# A lower bound from local energies: the out-of-plane π electrons of acrylonitrile

Acrylonitrile (C₃H₃N, SMILES C=CC#N, with its heavy atoms numbered from the left). Bond lengths in Å: C1–C2 1.33; C3–N 1.15. We keep 4 electrons in 4 atom-centred combinations of RHF/cc-pVDZ orbitals, and freeze the other 24. They are 1 = p(C1), 2 = p(C2), 3 = p(C3), 4 = p(N). Only the Coulomb integrals (pp|qq) are kept, and the mean field of the others is included in h. Off-diagonal elements of h that are smaller than 20 millihartree are dropped.

H = Σ h_pq E_pq + ½ Σ (pq|rs) (E_pq E_rs − δ_qr E_ps), where E_pq = a†_p↑ a_q↑ + a†_p↓ a_q↓. It is defined by these rounded integrals, in units of 10 millihartree, with h_pq = h_qp and (pq|rs) = (qp|rs) = (rs|pq). Any others are zero.
h11 = −108, h22 = −127, h33 = −131, h44 = −123, h12 = −15, h23 = −14, h24 = 4, h34 = −21
(11|11) = 61, (11|22) = 34, (11|33) = 21, (11|44) = 15, (22|22) = 63, (22|33) = 32, (22|44) = 20, (33|33) = 65, (33|44) = 39, (44|44) = 75

Proved bounds are rounded outwards, and the gaps between them come from the printed numbers. Means, estimates and other approximate numbers below are rounded one at a time, so a list of them can miss its exact total in the last digit, and one that shows as zero may just be small. The bounds and gains that are used to compare choices come from unrounded coefficients, so a proof with rounded ones can differ from them. Choices that are combined are tuned again together, so their gains do not simply add.

The aim is to bound the lowest energy E with two up and two down electrons from below, using only a guess at the sizes of the ground state's amplitudes.

## A trial state

For an upper bound use a Gutzwiller state ψ. Start from the determinant with these molecular orbitals, given as unnormalized combinations of orbitals 1 to 4:
two electrons in each of (−2, 1, 13, 20) and (10, 8, 2, −1)
Expand it in occupations of the original orbitals, and multiply each term by g_p for every doubly occupied p, with g = (0.45, 0.9, 0.95, 0.5).
Let z1 be the number of electrons in orbital 1 minus one, m1 its up electrons minus its down electrons, and so on. Summing exactly over the determinants of ψ gives, after rounding,
⟨z⟩ ≈ (−0.08, 0.03, −0.04, 0.08)
⟨z²⟩ ≈ (0.30, 0.32, 0.35, 0.33)
The off-diagonal elements of h contribute −71.959 to its energy and the rest of H −308.458, both rounded up, so E ≤ −380.41.

## One square for each pair of determinants

Choose any positive number u_I for each determinant I. If H connects I and J by the element t, take the vector v = u_J |I⟩ ± u_I |J⟩, with the sign of t. The nonnegative operator |t| v v†/(u_I u_J) has that same element, and has |t| u_J/u_I and |t| u_I/u_J on its diagonal. Subtracting one of these for every such pair leaves a diagonal operator, with the values
e_I = H_II − Σ_J |H_IJ| u_J/u_I, summed over J ≠ I.
So E is at least the lowest of these local energies, which is Barta's inequality. The off-diagonal elements of H are the h_pq, for an electron that moves between p and q. Measure the local energies from −328, the lowest H_II, and write a determinant by what each orbital holds.

Taking every u = 1 gives Gershgorin's bound.

The lowest local energies are those of these determinants, and of any with the same sum:
|↑↓↑↓⟩: 0 − 2·21 − 2·15 − 2·14 = −100
|↑↓↓↑⟩: 0 − 2·21 − 2·15 − 2·4 = −80
|02↑↓⟩: 26 − 2·21 − 2·15 − 14 − 4 = −64
So E ≥ −328 − 100 = −428. The mean local energy, weighted by u², is about −32.83.
That mean is the energy of u itself when the signs are ignored, so no choice of u can give a bound above it.

## Improving the guess

Raising u for a determinant raises its own local energy and lowers its neighbours'. So u should grow where the local energy is lowest. Take u to be a product of factors g^f, like a Jastrow factor, where each f is a simple function of the occupations. These are the families to try:
- each orbital's charge: z1, z2, z3, z4
- Gutzwiller factors: z1², z2², z3², z4²
- spins across the strong hops: m1 m2, m2 m3, m3 m4
- charges across the strong hops: z1 z2, z2 z3, z3 z4
- both ends of a strong hop charged: z1² z2², z2² z3², z3² z4²
- other pairs of charges: z1 z3, z1 z4, z2 z4
- other coupled spins: m2 m4
A family is promising if it accounts for much of the variation in the local energy. So each round shows the share of its variance, weighted by u², that a least-squares fit gains from the family. But the bound depends only on the lowest local energies, so a family helps only if it tells those determinants from their neighbours. The last column is the lowest local energy with that family added, when all the g are tuned to make it highest (computed, not proved). We take the best by that column, for up to four rounds. After each choice we tune the g with a preference for values near 1, round them, and then adjust them in steps of 0.01 to raise the bound. That preference, as well as the rounding, can leave the bound below the value in the table.

## Round 1

| family | share of the variance | lowest local energy |
| --- | --- | --- |
| each orbital's charge | 1% | −100.0 |
| Gutzwiller factors | 38% | −79.6 |
| spins across the strong hops | 34% | −71.7 |
| charges across the strong hops | 30% | −84.6 |
| both ends of a strong hop charged | 14% | −84.7 |
| other pairs of charges | 78% | −100.0 |
| other coupled spins | 2% | −89.4 |

Take spins across the strong hops. Tuning, rounding and adjusting the g gives
u = 0.8^(m1 m2) · 0.91^(m2 m3) · 0.85^(m3 m4)

The lowest local energies are those of these determinants, and of any with the same sum, where the ratios are shown rounded:
|↑↓↑↓⟩: 0 − 42·0.7735 − 30·0.7280 − 28·0.6188 ≈ −71.65
|↑↓↓↑⟩: 0 − 42·0.9341 − 30·0.8791 − 8·0.7473 ≈ −71.58
|0202⟩: 46 − 42·1.1765 − 30·1.2500 − 28·1.0989 ≈ −71.68
So E ≥ −328 − 71.69 = −399.69. The mean local energy, weighted by u², is about −39.63.

## Round 2

| family | share of the variance | lowest local energy |
| --- | --- | --- |
| each orbital's charge | 1% | −68.4 |
| Gutzwiller factors | 13% | −68.2 |
| charges across the strong hops | 35% | −64.5 |
| both ends of a strong hop charged | 2% | −65.3 |
| other pairs of charges | 64% | −59.0 |
| other coupled spins | 1% | −69.5 |

Take other pairs of charges. Tuning, rounding and adjusting the g gives
u = 0.67^(m1 m2) · 0.9^(m2 m3) · 0.74^(m3 m4) · 1.41^(z1 z3) · 2.34^(z1 z4) · 1.81^(z2 z4)

The lowest local energies are those of these determinants, and of any with the same sum, where the ratios are shown rounded:
|↑↓↓↑⟩: 0 − 42·0.82222 − 30·0.74444 − 8·0.30436 ≈ −59.30
|↑↓02⟩: 26 − 21·1.502 − 21·1.216 − 15·0.731 − 15·0.614 − 14·0.370 − 4·0.670 ≈ −59.11
|0202⟩: 46 − 42·1.23904 − 30·1.36850 − 28·0.43537 ≈ −59.29
So E ≥ −328 − 59.31 = −387.31. The mean local energy, weighted by u², is about −53.11.

## Round 3

| family | share of the variance | lowest local energy |
| --- | --- | --- |
| each orbital's charge | 11% | −58.6 |
| Gutzwiller factors | 28% | −57.1 |
| charges across the strong hops | 28% | −57.1 |
| both ends of a strong hop charged | 16% | −58.4 |
| other coupled spins | 10% | −58.5 |

Take Gutzwiller factors. Tuning, rounding and adjusting the g gives
u = 0.65^(m1 m2) · 0.93^(m2 m3) · 0.67^(m3 m4) · 1.83^(z1 z3) · 3.11^(z1 z4) · 1.87^(z2 z4) · 1.18^(z1²) · 0.87^(z2²) · 0.92^(z3²) · 1.21^(z4²)

The lowest local energies are those of these determinants, and of any with the same sum, where the ratios are shown rounded:
|↑↑↓↓⟩: 0 − 28·1.71 − 8·1.20 ≈ −57.48
|↑↓↓↑⟩: 0 − 42·0.8020 − 30·0.7175 − 8·0.2636 ≈ −57.32
|02↑↓⟩: 26 − 15·1.6114 − 15·1.3937 − 21·0.8207 − 21·0.6778 − 14·0.3872 − 4·0.3222 ≈ −57.25
So E ≥ −328 − 57.48 = −385.48. The mean local energy, weighted by u², is about −54.07.

## Round 4

| family | share of the variance | lowest local energy |
| --- | --- | --- |
| each orbital's charge | 41% | −55.1 |
| charges across the strong hops | 0% | −57.1 |
| both ends of a strong hop charged | 2% | −56.5 |
| other coupled spins | 0% | −57.1 |

Take each orbital's charge. Tuning, rounding and adjusting the g gives
u = 0.66^(m1 m2) · 0.93^(m2 m3) · 0.67^(m3 m4) · 1.8^(z1 z3) · 3.02^(z1 z4) · 1.84^(z2 z4) · 1.15^(z1²) · 0.86^(z2²) · 0.91^(z3²) · 1.17^(z4²) · 0.95^(z1) · 0.99^(z3) · 1.07^(z4)

The lowest local energies are those of these determinants, and of any with the same sum, where the ratios are shown rounded:
|↑↓↓↑⟩: 0 − 21·0.8290 − 21·0.7097 − 15·0.7388 − 15·0.6668 − 4·0.2782 − 4·0.2430 ≈ −55.48
|↑20↓⟩: 29 − 14·3.0761 − 21·0.6465 − 15·0.7057 − 4·2.2056 − 14·0.6015 ≈ −55.47
|2200⟩: 118 − 28·4.5051 − 8·5.9091 ≈ −55.42
So E ≥ −328 − 55.49 = −383.49. The mean local energy, weighted by u², is about −54.27.

## Where the slack is

The bound is about 3.08 below the upper bound. In ψ the squares account for 2.16 of that, and local energies above the lowest for 0.91. Rounding accounts for the remaining 0.01. A perfect u would make all the local energies equal, and give about −382.43 (computed, not proved), which is the lowest energy if every off-diagonal element of H is made negative. The rest of the way to E is the price of ignoring the signs, which can't all be favourable around every loop of moves.

## Result

So −383.49 ≤ E ≤ −380.41 is proved for this Hamiltonian. The window is 3.08 wide (about 31 millihartree). Diagonalizing in floating point gives E ≈ −380.58, which isn't part of the proof.

# The same method for 8 electrons in 6 orbitals of methyl vinyl ether with its O–C3–C4–H9 dihedral at 180°

Methyl vinyl ether (C₃H₆O, SMILES COC=C, with its heavy atoms numbered from the left), with its O–C3–C4–H9 dihedral at 180°. Bond lengths in Å: C3–C4 1.32; C4–H9 1.07. We keep 8 electrons in 6 atom-centred combinations of RHF/6-31G orbitals, and freeze the other 24. They are 1 = sp(O), 2 = sp(C4→H9), 3 = s(H9), 4 = p(O), 5 = p(C3), 6 = p(C4). Only the Coulomb integrals (pp|qq) and the larger exchange integrals (pq|pq) are kept, and the mean field of the others is included in h.

H = Σ h_pq E_pq + ½ Σ (pq|rs) (E_pq E_rs − δ_qr E_ps), where E_pq = a†_p↑ a_q↑ + a†_p↓ a_q↓. It is defined by these rounded integrals, in units of 10 millihartree, with h_pq = h_qp and (pq|rs) = (qp|rs) = (rs|pq). Any others are zero.
h11 = −382, h22 = −271, h33 = −207, h44 = −352, h55 = −257, h66 = −254, h12 = 2, h23 = −42, h45 = −13, h46 = 2, h56 = −15
(11|11) = 89, (11|22) = 20, (11|33) = 15, (11|44) = 72, (11|55) = 31, (11|66) = 21, (22|22) = 81, (22|33) = 50, (22|44) = 20, (22|55) = 32, (22|66) = 61, (33|33) = 82, (33|44) = 15, (33|55) = 23, (33|66) = 38, (44|44) = 79, (44|55) = 34, (44|66) = 21, (55|55) = 63, (55|66) = 33, (66|66) = 60
(14|14) = 9, (26|26) = 7

The aim is to bound the lowest energy E with four up and four down electrons from below, using only a guess at the sizes of the ground state's amplitudes.

## A trial state

For an upper bound use a Gutzwiller state ψ. Start from the determinant with these molecular orbitals, given as unnormalized combinations of orbitals 1 to 6:
two electrons in each of (1, 0, 0, 0, 0, 0), (0, 1, 1, 0, 0, 0), (0, 0, 0, 20, 3, −2) and (0, 0, 0, 1, 13, 20)
Expand it in occupations of the original orbitals, and multiply each term by g_p for every doubly occupied p, with g = (0.95, 0.95, 0.75, 0.65, 0.9, 0.45).
Summing exactly over the determinants of ψ gives, after rounding,
⟨z⟩ ≈ (1.00, 0.10, −0.10, 0.91, 0.00, 0.09)
⟨z²⟩ ≈ (1.00, 0.42, 0.42, 0.91, 0.32, 0.30)
The off-diagonal elements of h contribute −117.33 to its energy and the rest of H −1408.46, both rounded up, so E ≤ −1525.79.

## One square for each pair of determinants

The off-diagonal elements of H are the h_pq, for an electron that moves between p and q, and the exchange integrals (pq|pq), for two opposite spins that change places or a pair that moves. Measure the local energies from −1435, the lowest H_II, and write a determinant by what each orbital holds.

Taking every u = 1 gives Gershgorin's bound.

The lowest local energies are those of these determinants, and of any with the same sum:
|2↑↓2↓↑⟩: 0 − 2·42 − 2·15 − 13 − 2·2 = −131
|2↑↓2↑↓⟩: 7 − 2·42 − 2·15 − 13 − 7 − 2·2 = −131
|2↑↓202⟩: 28 − 2·42 − 2·15 − 2·13 − 2 = −114
So E ≥ −1435 − 131 = −1566. The mean local energy, weighted by u², is about 63.96.

## Improving the guess

Take u to be a product of factors g^f, like a Jastrow factor, where each f is a simple function of the occupations. These are the families to try:
- each orbital's charge: z1, z2, z3, z4, z5, z6
- Gutzwiller factors: z1², z2², z3², z4², z5², z6²
- spins across the strong hops: m2 m3, m4 m5, m5 m6
- charges across the strong hops: z2 z3, z4 z5, z5 z6
- both ends of a strong hop charged: z2² z3², z4² z5², z5² z6²
- other pairs of charges: z1 z4, z1 z5, z2 z5, z2 z6, z3 z5, z3 z6
- other coupled spins: m1 m2, m1 m4, m2 m6, m4 m6
The last column is the lowest local energy with that family added, when all the g are tuned to make it highest (computed, not proved).

## Round 1

| family | share of the variance | lowest local energy |
| --- | --- | --- |
| each orbital's charge | 82% | −118.0 |
| Gutzwiller factors | 22% | −102.2 |
| spins across the strong hops | 7% | −107.3 |
| charges across the strong hops | 38% | −114.9 |
| both ends of a strong hop charged | 10% | −115.9 |
| other pairs of charges | 43% | −118.5 |
| other coupled spins | 1% | −124.9 |

Take Gutzwiller factors. Tuning, rounding and adjusting the g gives
u = 2.41^(z1²) · 0.76^(z2²) · 1.17^(z3²) · 2.58^(z4²) · 0.84^(z5²) · 0.89^(z6²)

The lowest local energies are those of these determinants, and of any with the same sum, where the ratios are shown rounded:
|2↑↓2↓↑⟩: 0 − 84·0.889 − 30·0.748 − 13·0.326 − 2·0.345 − 2·0.315 ≈ −102.67
|2↑↓2↑↓⟩: 7 − 84·0.889 − 30·0.748 − 7·1.000 − 13·0.326 − 2·0.345 − 2·0.315 ≈ −102.67
|2202↑↓⟩: 19 − 84·1.1246 − 30·0.7476 − 13·0.3256 − 2·0.3450 ≈ −102.82
So E ≥ −1435 − 102.82 = −1537.82. The mean local energy, weighted by u², is about 45.90.

## Round 2

| family | share of the variance | lowest local energy |
| --- | --- | --- |
| each orbital's charge | 66% | −98.4 |
| spins across the strong hops | 2% | −102.2 |
| charges across the strong hops | 39% | −99.8 |
| both ends of a strong hop charged | 1% | −102.2 |
| other pairs of charges | 45% | −98.6 |
| other coupled spins | 0% | −102.2 |

Take each orbital's charge. Tuning, rounding and adjusting the g gives
u = 2.08^(z1²) · 0.89^(z2²) · 0.96^(z3²) · 1.03^(z4²) · 0.91^(z5²) · 0.81^(z6²) · 2.08^(z1) · 0.69^(z2) · 0.64^(z3) · 2.21^(z4) · 0.71^(z5) · 0.7^(z6)

The lowest local energies are those of these determinants, and of any with the same sum, where the ratios are shown rounded:
|2↑↓↓2↑⟩: 38 − 13·3.5231 − 42·0.9212 − 42·0.7925 − 15·0.8776 − 2·2.6340 − 2·0.2643 − 2·0.1419 ≈ −99.02
|220220⟩: 41 − 84·1.0856 − 30·1.3376 − 7·1.0292 − 4·0.3797 ≈ −99.04
|2↑↓↑2↓⟩: 45 − 13·3.5231 − 42·0.9212 − 42·0.7925 − 15·0.8776 − 7·1.0000 − 2·2.6340 − 2·0.2643 − 2·0.1419 ≈ −99.02
So E ≥ −1435 − 99.05 = −1534.05. The mean local energy, weighted by u², is about −46.16.

## Round 3

| family | share of the variance | lowest local energy |
| --- | --- | --- |
| spins across the strong hops | 33% | −98.4 |
| charges across the strong hops | 47% | −96.1 |
| both ends of a strong hop charged | 14% | −98.4 |
| other pairs of charges | 44% | −93.2 |
| other coupled spins | 6% | −98.4 |

Take other pairs of charges. Tuning, rounding and adjusting the g gives
u = 2.35^(z1²) · 0.9^(z2²) · 0.91^(z3²) · 0.83^(z4²) · 0.94^(z5²) · 0.7^(z6²) · 2.34^(z1) · 0.75^(z2) · 0.65^(z3) · 1.43^(z4) · 0.89^(z5) · 0.89^(z6) · 2.16^(z1 z4) · 0.89^(z1 z5) · 1.44^(z2 z5) · 1.51^(z2 z6) · 1.49^(z3 z5) · 1.68^(z3 z6)

The lowest local energies are those of these determinants, and of any with the same sum, where the ratios are shown rounded:
|2↑↓2↓↑⟩: 0 − 42·0.9450 − 42·0.7098 − 15·0.7393 − 15·0.5856 − 13·0.2904 − 2·0.2430 − 2·0.0568 ≈ −93.75
|2↑↓2↑↓⟩: 7 − 42·0.9450 − 42·0.7098 − 15·0.7393 − 15·0.5856 − 7·1.0000 − 13·0.2904 − 2·0.2430 − 2·0.0568 ≈ −93.75
|220↑2↓⟩: 61 − 84·1.09494 − 13·3.56274 − 15·0.77816 − 2·2.24341 − 2·0.15047 ≈ −93.75
So E ≥ −1435 − 93.76 = −1528.76. The mean local energy, weighted by u², is about −58.32.

## Round 4

| family | share of the variance | lowest local energy |
| --- | --- | --- |
| spins across the strong hops | 28% | −93.1 |
| charges across the strong hops | 5% | −93.1 |
| both ends of a strong hop charged | 3% | −93.1 |
| other coupled spins | 6% | −93.2 |

None of these beats the previous table's best by more than 2 millihartree, so stop.

## Where the slack is

The bound is about 2.97 below the upper bound. In ψ the squares account for 1.80 of that, and local energies above the lowest for 1.16. Rounding accounts for the remaining 0.01. A perfect u would give about −1526.15 (computed, not proved), which is the lowest energy if every off-diagonal element of H is made negative. That is E itself, to these digits, so the fermions' signs cost nothing here.

## Result

So −1528.76 ≤ E ≤ −1525.79 is proved for this Hamiltonian. The window is 2.97 wide (about 30 millihartree). Diagonalizing in floating point gives E ≈ −1526.15, which isn't part of the proof.